Bounds on the charge gap of an acyclic C₁₁H₁₃ radical in the Pariser–Parr–Pople model

The molecule is C₁₁H₁₃, with the SMILES [CH2]C(=C)C(C=C)=CC(=C)C=C. Its 11 carbons, numbered in that order, have one π orbital each, and the 10 bonds are 1–2–3, 4–5–6, 7–8–9, 10–11, 2–4, 4–7 and 8–10. The Hamiltonian is H = −t Σ hᵢⱼ + U Σ nᵢ↑nᵢ↓ + Σ Vᵢⱼ(nᵢ − 1)(nⱼ − 1), where hᵢⱼ = Σσ (c†ᵢσ cⱼσ + h.c.) hops along a bond. Here t = 2.4 eV and U = 11.13 eV. The geometry is idealized as flat, with bonds of 1.4 Å and 120° angles; 1–2–4–5, 7–4–5–6, 2–4–7–8, 4–7–8–10 and 7–8–10–11 are trans. The last sum has each pair of atoms once. At r Å apart, Vᵢⱼ is the Mataga–Nishimoto form U/(1 + Ur/14.4) rounded to 0.01 eV, which at the shortest distances gives 5.35 eV at 1.40 Å, 3.87 eV at 2.425 Å and 3.52 eV at 2.80 Å.

E(N) is the lowest energy of this finite lattice model with N π electrons and any spin. We bound Δ = E(12) + E(10) − 2E(11), the model's ionization energy less its electron affinity.

Bounds are rounded outwards (lower ones down, upper ones up). Differences and percentages come from the printed numbers.

The Hückel levels are ±5.2062, ±4.1956, ±2.8800, ±1.9344, ±0.9254 and 0 eV, so 11 free electrons leave an open shell, with one in the orbital at 0 eV. Atom by atom, the frontier orbital is (0.71, 0, −0.71, 0, 0, 0, 0, 0, 0, 0, 0) at 0 eV. The interaction alone is least for occupations such as 11111111110, 11111111111 and 21111111111, with 10, 11 and 12 electrons. The graph is bipartite, so particle–hole symmetry gives E(12) = E(10) + 11.13 eV.

energy | N = 10 | N = 11 | N = 12 | second difference
free electrons | −30.2832 | −30.2832 | −30.2832 | 0.0000
least interaction energy | 0 | 0 | 11.13 | 11.13
best determinant found (upper bounds) | −18.079 | −15.947 | −6.949 | 6.866
Lanczos vector (upper bounds) | −20.108 | −18.107 | −8.978 | 7.128

The Lanczos vectors have spins 1, 1/2 and 1. To prove Δ > 0, lower bounds on E(10) and E(12) must add up to more than 2×(−18.107) = −36.214 eV. For each N we minimize ⟨H⟩ over moments for which ⟨A†B⟩ is a positive semidefinite matrix and ⟨A†(Σnᵢ − N)⟩ = 0, and verify the dual solution in interval arithmetic. For N = 11 every multiplet has a member with total Sᶻ = ½, so that is fixed too. Rung 0 draws A and B from 1, cᵢσ, nᵢ, nᵢ↑nᵢ↓, cᵢ↑cᵢ↓ and the spins Sᵢ, and each later rung adds a family, all together with adjoints, spin-rotated images and i ↔ j.

rung | added | most moments | seconds | E(10) ≥ | E(11) ≥ | E(12) ≥ | Δ ≥ | Δ ≤
0 | – | 462 | 0.4 | −30.719 | −30.284 | −19.589 | −14.094 | 31.482
1 | nᵢ↓cᵢ↑ on the 11 atoms | 627 | 0.7 | −24.071 | −20.899 | −12.941 | −0.798 | 12.712
2 | c†ᵢσ cⱼσ′ and cᵢσ cⱼσ′ on the 10 bonds | 1422 | 5.3 | −22.169 | −19.236 | −11.039 | 3.006 | 9.386
3 | Sᶻᵢcⱼ↑ + S⁻ᵢcⱼ↓ on the 10 bonds | 1914 | 11 | −21.468 | −18.640 | −10.338 | 4.408 | 8.194
4 | nᵢcⱼ↑ on the 10 bonds | 2682 | 28 | −21.313 | −18.554 | −10.183 | 4.718 | 8.022
5 | c†ⱼ↓cᵢ↑cᵢ↓ on the 10 bonds | 3714 | 66 | −21.085 | −18.487 | −9.955 | 5.174 | 7.888

Rung 2 is the first to prove Δ > 0. By the last, 11 electrons are favoured over both 10 and 12 for every chemical potential between −18.107 + 21.085 = 2.978 and −9.955 + 18.107 = 8.152 eV. The last brackets on the three energies are 0.977, 0.380 and 0.977 eV wide, which makes that on Δ 2.714 eV wide, or 38% of the trial states' |Δ|.

Rung 4 gives these bounds when it is told less about the sector.

rung 4 with | E(10) ≥ | E(11) ≥ | E(12) ≥ | Δ ≥ | Δ ≤
no condition on Sᶻ | −21.313 | −18.604 | −10.183 | 4.718 | 8.122
only ⟨Σnᵢ⟩ = N | −21.313 | −18.604 | −10.183 | 4.718 | 8.122

These are some of the last rung's uncertified moments, with the trial states' in brackets.

moment | N = 10 | N = 11 | N = 12
⟨n₁⟩ | 0.857 (0.930) | 1.000 (1.000) | 1.143 (1.070)
⟨n₂⟩ | 0.939 (0.978) | 1.000 (1.000) | 1.061 (1.022)
⟨n₃⟩ | 0.856 (0.936) | 1.000 (1.000) | 1.144 (1.064)
⟨n₄⟩ | 0.916 (0.828) | 1.000 (1.000) | 1.084 (1.172)
⟨n₅⟩ | 0.967 (0.971) | 1.000 (1.000) | 1.034 (1.029)
⟨n₆⟩ | 0.898 (0.852) | 1.000 (1.000) | 1.102 (1.148)
⟨n₇⟩ | 0.902 (0.863) | 1.000 (1.000) | 1.098 (1.137)
Σ⟨nᵢ↑nᵢ↓⟩ | 1.115 (1.186) | 1.413 (1.457) | 2.115 (2.186)

For the plain Hubbard model on the same graph, in units of t, rung 3 gives:

model | E(10) | E(11) | E(12) | Δ ≥ | trial Δ | Δ ≤
Hubbard, U = 1t | [−10.562, −10.488] | [−10.291, −10.239] | [−9.562, −9.488] | 0.354 | 0.502 | 0.606
Hubbard, U = 2t | [−9.147, −8.837] | [−8.474, −8.335] | [−7.147, −6.837] | 0.376 | 0.996 | 1.274
Hubbard, U = 4t | [−7.320, −6.801] | [−5.982, −5.728] | [−3.320, −2.801] | 0.816 | 1.854 | 2.362